A polyomino of 13 squares in the magnetic field B = 2

· ■ ■ ■ ■ ■
■ ■ ■ ■ ■ ■
■ ■ · · · ·

These unit squares have the origin at the picture's lower left corner. Bound the lowest eigenvalue λ₁ of the continuum (−i∇ − A)², with curl A = B and hard walls.

Bounds, including that on |A|, are rounded outwards (lower ones down, upper ones up). Percentages come from the printed bounds.

The flux is 2×13/2π = 4.14 quanta. Take A = B(0.1x − 0.7y + 1, 0.3x − 0.1y − 0.8).

hull corner | A/B | squared
(6, 1) | (0.9, 0.9) | 1.62
(6, 3) | (−0.5, 0.7) | 0.74
(1, 3) | (−1, −0.8) | 1.64
(0, 2) | (−0.4, −1) | 1.16
(0, 0) | (1, −0.8) | 1.64
(2, 0) | (1.2, −0.2) | 1.48

So |A| ≤ 1.29B, and by the triangle inequality no √λₙ moves faster than 1.29 per unit of B. If the bound so carried for level n exceeds Ritz value n − 1, Lehmann–Goerisch restores tight lower bounds below n. Each step thus spends at least one level. At B = 0, where Lehmann–Goerisch starts the chain from Liu's bound on a higher level, 2.7752 ≤ λ₁ ≤ 2.7754. Each row carries one bound to the next field, checks it against the Ritz value below it, and encloses λ₁ there.

at the old B | new B | carried bound | Ritz | λ₁
λ₃₁ ≥ 39.43 | 0.12 | (√39.43 − 0.1548)² ≥ 37.50 | λ₃₀ ≤ 36.73 | 2.776 to 2.777
λ₂₉ ≥ 35.87 | 0.14 | (√35.87 − 0.0258)² ≥ 35.56 | λ₂₈ ≤ 34.60 | 2.777 to 2.778
λ₂₇ ≥ 33.65 | 0.22 | (√33.65 − 0.1032)² ≥ 32.46 | λ₂₆ ≤ 31.94 | 2.780 to 2.781
λ₂₆ ≥ 31.71 | 0.24 | (√31.71 − 0.0258)² ≥ 31.42 | λ₂₅ ≤ 31.00 | 2.781 to 2.782
λ₂₅ ≥ 30.81 | 0.32 | (√30.81 − 0.1032)² ≥ 29.67 | λ₂₄ ≤ 29.25 | 2.786 to 2.788
λ₂₄ ≥ 29.10 | 0.36 | (√29.10 − 0.0516)² ≥ 28.54 | λ₂₃ ≤ 28.22 | 2.790 to 2.791
λ₂₃ ≥ 28.01 | 0.38 | (√28.01 − 0.0258)² ≥ 27.73 | λ₂₂ ≤ 27.37 | 2.791 to 2.792
λ₂₂ ≥ 27.18 | 0.44 | (√27.18 − 0.0774)² ≥ 26.37 | λ₂₁ ≤ 26.08 | 2.797 to 2.798
λ₂₁ ≥ 25.88 | 0.5 | (√25.88 − 0.0774)² ≥ 25.09 | λ₂₀ ≤ 24.84 | 2.803 to 2.804
λ₁₉ ≥ 24.39 | 0.56 | (√24.39 − 0.0774)² ≥ 23.63 | λ₁₈ ≤ 23.21 | 2.811 to 2.812
λ₁₇ ≥ 22.73 | 0.62 | (√22.73 − 0.0774)² ≥ 21.99 | λ₁₆ ≤ 21.85 | 2.819 to 2.820
λ₁₆ ≥ 21.63 | 0.68 | (√21.63 − 0.0774)² ≥ 20.91 | λ₁₅ ≤ 20.67 | 2.827 to 2.829
λ₁₅ ≥ 20.55 | 0.72 | (√20.55 − 0.0516)² ≥ 20.08 | λ₁₄ ≤ 19.80 | 2.834 to 2.835
λ₁₄ ≥ 19.77 | 0.94 | (√19.77 − 0.2838)² ≥ 17.32 | λ₁₃ ≤ 17.22 | 2.875 to 2.876
λ₁₃ ≥ 17.16 | 1.02 | (√17.16 − 0.1032)² ≥ 16.31 | λ₁₂ ≤ 16.09 | 2.893 to 2.894
λ₁₂ ≥ 16.05 | 1.14 | (√16.05 − 0.1548)² ≥ 14.83 | λ₁₁ ≤ 14.74 | 2.922 to 2.923
λ₁₁ ≥ 14.68 | 1.26 | (√14.68 − 0.1548)² ≥ 13.51 | λ₁₀ ≤ 13.28 | 2.955 to 2.956
λ₁₀ ≥ 13.24 | 1.32 | (√13.24 − 0.0774)² ≥ 12.68 | λ₉ ≤ 12.58 | 2.972 to 2.973
λ₉ ≥ 12.56 | 1.4 | (√12.56 − 0.1032)² ≥ 11.83 | λ₈ ≤ 11.63 | 2.996 to 2.997
λ₈ ≥ 11.60 | 1.46 | (√11.60 − 0.0774)² ≥ 11.07 | λ₇ ≤ 10.94 | 3.015 to 3.017
λ₇ ≥ 10.92 | 1.52 | (√10.92 − 0.0774)² ≥ 10.41 | λ₆ ≤ 10.32 | 3.035 to 3.036
λ₆ ≥ 10.26 | 1.78 | (√10.26 − 0.3354)² ≥ 8.223 | λ₅ ≤ 8.067 | 3.130 to 3.131
λ₅ ≥ 8.055 | 2 | (√8.055 − 0.2838)² ≥ 6.524 | λ₄ ≤ 6.074 | 3.22140 to 3.22159

After 23 steps with 1186 quintic functions (9.1 s), 3.22140 ≤ λ₁ ≤ 3.22159, a width of 0.043% of the magnetic shift, which is about 3.22159 − 2.7752 = 0.44639. Also 3.925 ≤ λ₂ ≤ 3.927 and 4.848 ≤ λ₃ ≤ 4.850. The Landau bound λ₁ ≥ B reaches 62% of λ₁, and the diamagnetic bound, which is the field-free 2.7752, reaches 86%. Uncertified, the field-free state has the position covariance C ≈ [1.08, 0.094; 0.094, 0.162], so its shift B² det C/tr C ≈ 0.535 in the best linear gauge is 1.20 times the true one.